How much charge puts SiH¹⁴⁺'s 2pπ level at −200/9?

An electron in ℝ³ has H = −½Δ − λ(14/r_A + 1/r_B) in atomic units, with A and B fixed 0.3 apart. 2pπ is the lowest level with axial angular momentum 1. We enclose the coupling λ at which its energy is −200/9.

Bounds are rounded outwards (lower ones down, upper ones up), and the denominator ⟨P·WP⟩ is rounded down. Gaps come from the printed bounds.

Put ξ = (r_A+r_B)/0.3, η = (r_B−r_A)/0.3 and ψ = (x+iy)e^(−ξ)P(ξ,η), with AB along z. Times 2r_Ar_B, the equation becomes LP = λWP, with W = 4.5ξ + 3.9η ≥ 0.6 and
LP = −(ξ²−1)(P_ξξ − 2P_ξ) − 4ξ(P_ξ − P) − (1−η²)(P_ηη − P) + 4ηP_η.
L is symmetric for the weight [(ξ²−1)(1−η²)]e^(−2ξ), under which ξ and η are independent, with ⟨ξ⟩ = 13/6, ⟨ξ²⟩ = 16/3, ⟨η²⟩ = 1/5, ⟨η⁴⟩ = 3/35, ⟨η⁶⟩ = 1/21, ⟨η⁸⟩ = 1/33 and ⟨η¹⁰⟩ = 3/143.

λ is the lowest eigenvalue of this problem, and Temple's bound needs a floor ρ under the second. The values of 1/λ are the eigenvalues of the attraction relative to −½Δ + 200/9. For one charge Z they are (3/20)Z times 1/2 (once), 1/3, 1/4, …, from hydrogen's levels at m = 1. By Weyl's inequality, the sum's second is at most A's second plus B's first. So 1/λ₂ ≤ (21/10)(1/3) + (3/20)(1/2), and ρ = 40/31 will do. Adding the two top ones already gives λ ≥ 8/9.

L acts as
L(1) = 1 + 4ξ − η²,
L(η) = 5η + 4ξη − η³,
L(η²) = −2 + 11η² + 4ξη² − η⁴,
L(η³) = −6η + 19η³ + 4ξη³ − η⁵,
so P = 9 + 8η + 4η² + η³ has LP = 1 + 36ξ + 34η + 32ξη + 35η² + 16ξη² + 11η³ + 4ξη³ − 4η⁴ − η⁵ and WP = 40.5ξ + 35.1η + 36ξη + 31.2η² + 18ξη² + 15.6η³ + 4.5ξη³ + 3.9η⁴.
Then ⟨P·LP⟩/⟨P·WP⟩ ≈ 1107.840/1223.374, the mean, is between 0.90556 and 0.90557, so λ ≤ 0.90557. The residual f = LP − 0.91WP is
1 − 0.855ξ + 2.059η − 0.76ξη + 6.608η² − 0.38ξη² − 3.196η³ − 0.095ξη³ − 7.549η⁴ − η⁵.
Averaged over η, f² is about 3.293 − 3.309ξ + 1.002ξ², and its exact coefficients give ⟨f²⟩ ≤ 1.47. The variance is at most ⟨f²/W⟩/⟨P·WP⟩, and W ≥ 0.6 puts that under 1.47/(0.6×1223.374) ≤ 0.00201. Temple's bound, mean − variance/(ρ − mean), is λ ≥ 0.90556 − 0.00201/(40/31 − 0.90557) ≥ 0.9003.

Goerisch's device recovers what W ≥ 0.6 wastes: for any polynomial w, ⟨f²/W⟩ ≤ 2⟨fw⟩ − ⟨Ww²⟩ + ⟨(f−Ww)²⟩/0.6. From 2.45 at w = 0, the best w of degrees (0,1) in ξ and η gives 1.38 (λ ≥ 0.90262), (1,2) gives 0.867 (λ ≥ 0.90371), (1,4) gives 0.273 (λ ≥ 0.90498), (2,6) gives 0.174 (λ ≥ 0.90519) and (4,8) gives 0.142 (λ ≥ 0.90525).

At w = 0, dropping any term but the 9 from 9 + 8η + 4η² + η³ leaves only λ ≤ 0.968 without 8η, [0.579, 0.913] without 4η² and [0.875, 0.907] without η³.

Lehmann's method maximizes Temple's bound over all P of given degrees in ξ and η, still with ρ = 40/31. The small w has the same degrees as P, and the large w, which the gap refers to, one more in ξ and two more in η. Each row raises whichever degree turns out to help more.
degrees | λ ≥ (small w) | λ ≥ (large w) | λ ≤ | gap/λ | time
(0,0) | none | 0.784 | 0.971 | 21% | 2 ms
(0,1) | 0.788 | 0.893 | 0.912 | 2.1% | 4 ms
(0,2) | 0.8942 | 0.9040 | 0.9058 | 0.20% | 5 ms
(0,3) | 0.90384 | 0.90522 | 0.90554 | 0.035% | 6 ms
(1,3) | 0.905142 | 0.905398 | 0.905484 | 0.0095% | 20 ms
(1,4) | 0.905317 | 0.905436 | 0.905478 | 0.0046% | 30 ms
(2,4) | 0.9054411 | 0.9054658 | 0.9054751 | 0.0010% | 60 ms
(3,4) | 0.9054637 | 0.9054719 | 0.9054748 | 0.00032% | 0.1 s
(4,4) | 0.9054684 | 0.9054733 | 0.9054748 | 0.00017% | 0.2 s

By scaling, charges 14 and 1 at the distance 0.3λ have the energy (−200/9)/λ². By the virial theorem, distance times energy falls as they part, so SiH¹⁴⁺ at 0.3 has 2pπ below (−200/9)/0.905475 ≤ −24.54.